Bounding an observable with 2-RDM conditions: 6 electrons in 6 orbitals of spiropentane with its C5–H12 and C5–H13 bonds stretched to 2.70 Å

Spiropentane (C₅H₈, SMILES C1CC12CC2, with its heavy atoms numbered from the left), with its C5–H12 and C5–H13 bonds stretched from 1.08 to 2.70 Å. Bond lengths in Å: C4–C5 1.51. We keep 6 electrons in 6 atom-centred combinations of RHF/6-31G* orbitals, and freeze the other 32. They are 1 = p(C5), 2 = s(H12), 3 = s(H13), 4 = sp(C5), 5 = sp(C4→C5), 6 = sp(C5→C4).

H = Σ h_pq E_pq + ½ Σ (pq|rs)(E_pq E_rs − δ_qr E_ps), where E_pq = a_p†a_q + b_p†b_q, and a and b annihilate up and down electrons. Our bounds are for this finite model, defined by these rounded integrals, with h_pq = h_qp, (pq|rs) = (qp|rs) = (rs|pq) and all others zero. Repulsion integrals under 3 were replaced by their mean field. All energies are in millihartree.
h11 = −2126, h22 = −1371, h33 = −1371, h44 = −2365, h55 = −1846, h66 = −2310, h12 = −5, h13 = 5, h23 = −13, h24 = −27, h25 = 7, h26 = 4, h34 = −27, h35 = 7, h36 = 4, h45 = −98, h46 = −143, h56 = −410
(11|11) = 590, (11|22) = 208, (11|33) = 208, (11|44) = 550, (11|55) = 356, (11|66) = 583, (22|22) = 595, (22|33) = 123, (22|44) = 219, (22|55) = 160, (22|66) = 197, (33|33) = 595, (33|44) = 219, (33|55) = 160, (33|66) = 197, (44|44) = 652, (44|55) = 314, (44|66) = 558, (55|55) = 761, (55|66) = 466, (66|66) = 766
(12|12) = 3, (13|13) = 3, (14|14) = 92, (16|16) = 47, (45|45) = 8, (46|46) = 62, (56|56) = 14
(11|12) = 16, (11|13) = −16, (11|24) = −3, (11|25) = −5, (11|26) = 4, (11|34) = −3, (11|35) = −5, (11|36) = 4, (11|45) = 12, (11|46) = 17, (11|56) = −3, (22|12) = 4, (22|14) = −28, (22|16) = −5, (22|23) = 6, (22|24) = −9, (22|25) = 4, (22|45) = 6, (22|46) = −5, (33|13) = −4, (33|14) = 28, (33|16) = 5, (33|23) = 6, (33|34) = −9, (33|35) = 4, (33|45) = 6, (33|46) = −5, (44|12) = 12, (44|13) = −12, (44|24) = −9, (44|25) = −4, (44|34) = −9, (44|35) = −4, (44|45) = 30, (44|46) = −15, (44|56) = −12, (55|12) = 8, (55|13) = −8, (55|23) = 4, (55|25) = −7, (55|26) = 6, (55|35) = −7, (55|36) = 6, (55|45) = −41, (55|46) = 45, (55|56) = 18, (66|12) = 19, (66|13) = −19, (66|23) = 3, (66|24) = −6, (66|25) = −6, (66|26) = 6, (66|34) = −6, (66|35) = −6, (66|36) = 6, (66|45) = 6, (66|46) = 57, (66|56) = 17
(12|14) = 4, (13|14) = 4, (14|16) = 30, (14|26) = 3, (14|36) = −3, (16|26) = 3, (16|36) = −3, (45|46) = −10, (46|56) = 12

We want two-sided bounds on A = q3q5, a charge correlation of s(H13) and sp(C4→C5), in the lowest singlet. Which conditions matter for it? The variational 2-RDM (two-electron reduced density matrix) lower bound, or bootstrap, is a semidefinite program. Its unknowns are the one- and two-body moments (expectation values), and it minimizes ⟨H⟩ under conditions that the true state meets. The moments that it finds, the minimizer, need not be those of any state. They can be taken real, and averaged over spin rotations. We start with the sum rules ⟨N⟩ = 6, ⟨E_pq N⟩ = 6⟨E_pq⟩ and ⟨S²⟩ = 0, and with ⟨O†O⟩ ≥ 0 for every O that removes two electrons (the P condition), adds two (Q) or moves one (G). To bound A, we minimize ⟨A⟩ or ⟨−A⟩ instead, with the ceiling ⟨H⟩ ≤ −7840.09, which is just above the energy of the trial state. At each step we try further conditions, going on to larger ones, up to a limit, if none gains much. We shortlist them by their results, and from that list keep the cheapest that narrows the range at least half as much as the best. Tables also give the gain in the energy bound.

For orbital 1, say, α1 = a1†a1, β1 = b1†b1, α1′ = 1 − α1, n1 = E11, m1 = 2 − n1, q1 = n1 − 1, S1 is its spin, and s1 projects on single occupation. A configuration lists the number of electrons in each orbital. We compare with a trial state, here the lowest singlet eigenvector, at −7840.094. Its main configurations, with their weights rounded down, are 011211 44.4%, 011220 16.4%, 011202 14.3%, 111111 5.9%, 111120 2.0%, 111102 2.0%. Numbers are computed in floating point unless they are called proved. Proved bounds are rounded outwards. Unproved energies and gains can be off by 1 in their last digit, as we round them so that they add up. Working uses the printed numbers, an expectation value given without working uses the unrounded moments, and a 0 may be a small number rounded.

The trial state has ⟨A⟩ = −0.0065. Adding λA to H, made Hermitian, would change its energy by λ⟨A⟩ − ½χλ² to second order, with χ = 0.0427 per hartree. So actual states with a small extra energy g can shift ⟨A⟩ by about √(2χg). P, Q and G bound the energy by −7849.689, which is g = 9.599 below the ceiling, and that suggests a range of ±0.0286. Diagonalizing H + λA for all λ shows that actual singlet states within that g shift it by −0.0382 and +0.0283 at most.

Step 1. The range is −0.0540 to 0.0285, a width of 0.0825. We always look at the end that is further from the trial state's value. Here that is the lower end, the minimizer of ⟨A⟩. We show a few of the moments, rounded, in units of 10⁻⁴. We mostly pick ones that differ a lot from the trial state's, or that A or a test below depends on.
moment | meaning | trial state | minimizer
m4 | holes in sp(C5) | 2278 | 3474
q3q5 | excess electrons in s(H13) times excess electrons in sp(C4→C5) | −65 | −540
S1·S6 | spin correlation of p(C5) and sp(C5→C4) | 47 | 275
S2·S3 | spin correlation of s(H12) and s(H13) | −5543 | −4271
S2·S4 | spin correlation of s(H12) and sp(C5) | −746 | −1366
E34 | an electron from sp(C5) to s(H13) | 2495 | 3537
E34n3 | an electron from sp(C5) to s(H13), times electrons in s(H13) | 1820 | 2574
Against the trial state, the minimizer changes the terms of H that move no electrons by +25.57. Among the others, it saves most on moving an electron from sp(C5) to s(H13) (−10.74), then an electron from sp(C5) to sp(C5→C4) (−8.26), then an electron from s(H13) to p(C5) (−7.98).

In the first two steps we search separately for broken equations ⟨[H, E_pq]⟩ = 0, and may reserve a numbered test for one of them, even if other kinds of test promise more. To find the other numbered tests, we scan thousands of simple inequalities at the minimizer, and pick a few that it breaks, favouring short ones with a large estimated gain.

(1) An eigenstate's energy doesn't change to first order when s(H13) is rotated into sp(C5), so ⟨[H, E43]⟩ = 0. We write out the commutator's largest terms, with the moments as plain numbers, and add the others last.
⟨[H, E43]⟩ = ⟨−376 E34n3 + 342 E34n1 + 42 − 51 m4 + 50 E34 − 433 E34m4 − 128 E63 + …⟩ = −376(0.2574) + 342(0.1326) + 42 − 51(0.3474) + 50(0.3537) − 433(0.0407) − 128(−0.1029) + (−1.44) ≈ −15.36, which is impossible.

Erdahl's T2 condition is ⟨O†O + OO†⟩ ≥ 0 for any sum O of products of a creator followed by two annihilators. The three-body terms cancel. T2′ extends T2 by letting each of its two squares add its own single annihilators, on any of the same orbitals, to O.
(2) This tests the amplitude for moving an electron from sp(C5) to sp(C5→C4) with the T2′ operators u = E61a6, v = a5E51 and w = E61a4, writing (u,v) for ⟨u†v + vu†⟩.
(u,u) = ⟨½ + ½ q6 + ½ s6 − 2 S1·S6⟩ = 5000 + ½(−65) + ½(5818) − 2(275) = 7326.5
(v,v) = ⟨½ − ½ q5 + ½ s5 − 2 S1·S5⟩ = 5000 − ½(−238) + ½(5886) − 2(−210) = 8482
(w,w) = ⟨½ n1 + ½ m4 − ½ n1m4 − ½ n1q6 + ½ m4q6 − 2 S1·S6⟩ = ½(2993) + ½(3474) − ½(3024) − ½(−238) + ½(417) − 2(275) = 1499
(u,v) = ⟨−¼ + ¼ q5 − ¼ q6 + ¼ q5q6 + S5·S6⟩ = −2500 + ¼(−238) − ¼(−65) + ¼(−3968) + (−4263) ≈ −7798
(u,w) = ⟨−½ E64n6 + ½ E64n1⟩ = −½(238) + ½(140) = −49
(v,w) = ⟨−½ E64 − ½ E54E65⟩ = −½(454) − ½(821) = −637.5
For O = 16u + 15v + 7w, (O,O) = 256(7326.5) + 225(8482) + 49(1499) + 480(−7798) + 224(−49) + 210(−637.5) = −30406, which is impossible. The trial state gives 31672.

T1 is like T2, but for products of three annihilators.
(3) This tests the amplitude for moving an electron from sp(C5) to sp(C5→C4) with the T1 operators u = b1a5a6, v = b1a4a5 and w = a1a5b6.
(u,u) = ⟨β1α5α6 + β1′α5′α6′⟩ = ⟨¼ − ¼ q5 − ¼ q6 + ¼ n1q5 + ¼ n1q6 + ¼ q5q6 − ⅓ S1·S5 − ⅓ S1·S6 + ⅓ S5·S6⟩ = 79
(v,v) = ⟨β1α4α5 + β1′α4′α5′⟩ = ⟨¼ n1 + ¼ m4 − ¼ n1m4 + ¼ n1q5 − ¼ m4q5 − ⅓ S1·S4 − ⅓ S1·S5 + ⅓ S4·S5⟩ = 882
(w,w) = ⟨α1α5β6 + α1′α5′β6′⟩ = ⟨¼ − ¼ q5 − ¼ q6 + ¼ n1q5 + ¼ n1q6 + ¼ q5q6 + ⅓ S1·S5 − ⅓ S1·S6 − ⅓ S5·S6⟩ = 2781
(u,v) = ⟨a6†a4 − a6†a4β1 − a6†a4α5⟩ = ⟨⅓ E64 − ⅓ E64n1 − ⅙ E64q5 − ⅙ E14E61 + ⅙ E54E65⟩ = 312
(u,w) = ⟨−a1†b6†b1a6⟩ = ⟨⅔ S1·S6⟩ = 184
(v,w) = ⟨a1†b6†b1a4⟩ = ⟨⅙ E64n1 + ⅓ E14E61⟩ = 45
For O = 15u − 5v − w, (O,O) = 225(79) + 25(882) + 2781 − 150(312) − 30(184) + 10(45) = −9264, which is impossible. The trial state gives 5329.

Braces limit O to some orbitals. Three sets in braces give the orbitals for each of O's three factors. Doublet or quartet limits O to that spin. The Brillouin conditions are ⟨[H, E_pq]⟩ = 0, which holds in any eigenstate.
A condition's cost is its number of Lagrange multipliers: one for an equation or inequality, and r(r + 1)/2 for each spin block with r rows, which makes 2034 for P, Q and G.
To search for good orbitals for a type of condition, we estimate the gains of many choices for the end that we look at, solve with up to three of the most promising, and list the best for that end. Other candidates may just take the orbitals of a numbered test. In all we solve with 16 conditions, and list 9.
condition | cost | energy gain | least ⟨A⟩ | greatest ⟨A⟩ | width
(1) alone | 1 | 0.000 | −0.0531 | 0.0285 | 0.0816
(2) alone | 1 | 0.231 | −0.0535 | 0.0279 | 0.0814
(3) alone | 1 | 0.446 | −0.0529 | 0.0276 | 0.0805
Brillouin conditions | 15 | 0.000 | −0.0506 | 0.0277 | 0.0783
quartet T2 on {4,5,6} | 45 | 0.995 | −0.0509 | 0.0258 | 0.0767
T2 on {4,5}†{5}{4,6} | 46 | 0.281 | −0.0532 | 0.0279 | 0.0811
T2′ on {5,6} | 81 | 0.000 | −0.0540 | 0.0285 | 0.0825
T1 on {1,4,5,6} | 220 | 2.612 | −0.0462 | 0.0217 | 0.0679
T2′ on {5,6}†{1}{4,5,6} | 231 | 0.821 | −0.0520 | 0.0266 | 0.0786
The Brillouin conditions close 0% of the energy gap, and 5% of the range. We keep T1 on {1,4,5,6}.

Step 2. We look at the lower end, the minimizer of ⟨A⟩.
moment | meaning | trial state | minimizer
q3q5 | excess electrons in s(H13) times excess electrons in sp(C4→C5) | −65 | −462
S2·S3 | spin correlation of s(H12) and s(H13) | −5543 | −4435
S2·S4 | spin correlation of s(H12) and sp(C5) | −746 | −1269
E34 | an electron from sp(C5) to s(H13) | 2495 | 3397
E64 | an electron from sp(C5) to sp(C5→C4) | 143 | 466

We can ask that a few orbitals have a positive reduced density matrix, with only the electron numbers and spins that the other orbitals can complete. Its higher moments are new unknowns, shared with any other condition on those orbitals. A triangle inequality says that the probabilities of an occupation pattern on three spin orbitals and of its opposite have a nonnegative sum.
We solve with 23 conditions, and list 10.
condition | cost | energy gain | least ⟨A⟩ | greatest ⟨A⟩ | width
Brillouin conditions | 15 | 0.114 | −0.0433 | 0.0205 | 0.0638
T1 on {1,2,4} | 37 | 0.037 | −0.0460 | 0.0216 | 0.0676
T2′ on {1,2} | 81 | 0.000 | −0.0462 | 0.0217 | 0.0679
density matrix of {4,5,6} | 105 | 1.216 | −0.0422 | 0.0189 | 0.0611
T1 on {1,2,3}{1,2,3}{2,3,4,5} | 379 | 1.535 | −0.0414 | 0.0171 | 0.0585
density matrices of {1,2,3}, {1,2,4}, {1,3,4} and {4,5,6} | 420 | 2.789 | −0.0369 | 0.0141 | 0.0510
all triangle inequalities | 440 | 0.000 | −0.0462 | 0.0217 | 0.0679
density matrix of {1,4,5,6} | 860 | 2.872 | −0.0344 | 0.0137 | 0.0481
T1 on {1,2,3,4,6} | 875 | 2.308 | −0.0373 | 0.0152 | 0.0525
T2′ on {1,2,4,6}†{1,2}{1,2,4} | 898 | 0.478 | −0.0445 | 0.0204 | 0.0649
We keep the density matrices of {1,2,3}, {1,2,4}, {1,3,4} and {4,5,6}.

Step 3. We look at the lower end, the minimizer of ⟨A⟩.
moment | meaning | trial state | minimizer
q3q5 | excess electrons in s(H13) times excess electrons in sp(C4→C5) | −65 | −369
S2·S3 | spin correlation of s(H12) and s(H13) | −5543 | −4859
S2·S4 | spin correlation of s(H12) and sp(C5) | −746 | −1076
E34 | an electron from sp(C5) to s(H13) | 2495 | 3157
E64 | an electron from sp(C5) to sp(C5→C4) | 143 | 339

The stability condition is ⟨[O†, [H, O]]⟩ ≥ 0 for every combination O of the E_pq, which keeps N and S and so can't lower the energy.
We solve with 26 conditions, and list 10. From a long list like this one we also drop some at random, but never the best of all for that end.
condition | cost | energy gain | least ⟨A⟩ | greatest ⟨A⟩ | width
Brillouin conditions | 15 | 0.505 | −0.0337 | 0.0116 | 0.0453
T1 on {3,5,6} | 37 | 0.000 | −0.0368 | 0.0141 | 0.0509
density matrices of {1,2,5}, {1,2,6} and {1,3,5} | 315 | 0.001 | −0.0368 | 0.0140 | 0.0508
all triangle inequalities | 440 | 0.000 | −0.0369 | 0.0141 | 0.0510
stability condition | 666 | 0.000 | −0.0369 | 0.0141 | 0.0510
T1 on {1,3,4,5,6} | 875 | 0.748 | −0.0310 | 0.0116 | 0.0426
T2′ on {5,6}†{1,2,3}{3,4,5} | 1217 | 0.028 | −0.0359 | 0.0139 | 0.0498
density matrices of {1,3,4,5} and {1,4,5,6} | 1720 | 2.252 | −0.0223 | 0.0065 | 0.0288
all of T1 | 2695 | 2.550 | −0.0223 | 0.0051 | 0.0274
T2 on {1,3,4,5,6}†{1,3,5,6}{1,3,5,6} | 3705 | 0.300 | −0.0350 | 0.0133 | 0.0483
We keep the density matrices of {1,3,4,5} and {1,4,5,6}.

Step 4. We look at the lower end, the minimizer of ⟨A⟩.
moment | meaning | trial state | minimizer
n1m4 | electrons in p(C5) times holes in sp(C5) | 2129 | 2332
q3q5 | excess electrons in s(H13) times excess electrons in sp(C4→C5) | −65 | −223
S2·S3 | spin correlation of s(H12) and s(H13) | −5543 | −5161
S2·S4 | spin correlation of s(H12) and sp(C5) | −746 | −935
E34 | an electron from sp(C5) to s(H13) | 2495 | 2843

(4) This tests the amplitude for moving an electron from s(H12) to s(H13) with the T1 operators u = a1a2a4 and v = a1a3a4.
(u,u) = ⟨α1α2α4 + α1′α2′α4′⟩ = ⟨¼ n1 + ¼ m4 + ¼ n1q2 − ¼ n1m4 − ¼ q2m4 + ⅓ S1·S2 + ⅓ S1·S4 + ⅓ S2·S4⟩ = 19
(v,v) = ⟨α1α3α4 + α1′α3′α4′⟩ = ⟨¼ n1 + ¼ m4 + ¼ n1q3 − ¼ n1m4 − ¼ q3m4 + ⅓ S1·S3 + ⅓ S1·S4 + ⅓ S3·S4⟩ = 23
(u,v) = ⟨a3†a2α1 − a3†a2α4′⟩ = ⟨⅙ E32n1 − ⅙ E32m4 − ⅙ E12E31 − ⅙ E34E42⟩ = 37
For O = u − v, (O,O) = 19 + 23 − 2(37) = −32, which is impossible. The trial state gives 19.3.

We solve with 25 conditions, and list 10.
condition | cost | energy gain | least ⟨A⟩ | greatest ⟨A⟩ | width
T1 on {1}{4}{2,3} | 13 | 0.000 | −0.0223 | 0.0065 | 0.0288
Brillouin conditions | 15 | 0.296 | −0.0202 | 0.0049 | 0.0251
quartet T2 on {2,3,5,6}†{2,4,5,6}{3,4,5,6} | 820 | 0.341 | −0.0207 | 0.0053 | 0.0260
density matrix of {1,2,4,5} | 860 | 0.538 | −0.0199 | 0.0042 | 0.0241
T1 on {2,3,4,5,6} | 875 | 0.496 | −0.0200 | 0.0047 | 0.0247
T1 on {2,3}{1,3,4,6}{2,3,4,5} | 885 | 0.428 | −0.0200 | 0.0049 | 0.0249
T1 on {2,3,4}{1,2,3,4,6}{1,3,4,5,6} | 1960 | 0.740 | −0.0183 | 0.0036 | 0.0219
T2′ on {1,2,3,4}†{5,6}{1,2,5,6} | 2040 | 0.064 | −0.0219 | 0.0063 | 0.0282
all of T1 | 2695 | 1.057 | −0.0165 | 0.0021 | 0.0186
T2′ on {2,3,4,5,6}†{1,2,6}{2,4,5} | 5573 | 0.278 | −0.0210 | 0.0054 | 0.0264
We keep T1 on {2,3,4}{1,2,3,4,6}{1,3,4,5,6}.

For comparison, we add whole conditions to P, Q and G in place of ours.
condition | cost | energy gap | width | width with the Brillouin conditions too
all of T1 | 2695 | 1.783 | 0.0287 | 0.0277
all of T2′ | 30201 | 0.288 | 0.0104 | 0.0100

For the conditions that we kept, the Lagrange multipliers write A and −A as constants plus terms with nonnegative expectation values (sum-of-squares certificates, too long to print). Rounding them and the trial state, checking in exact arithmetic and rounding the result outwards proves −0.0184 ≤ ⟨A⟩ ≤ 0.0037.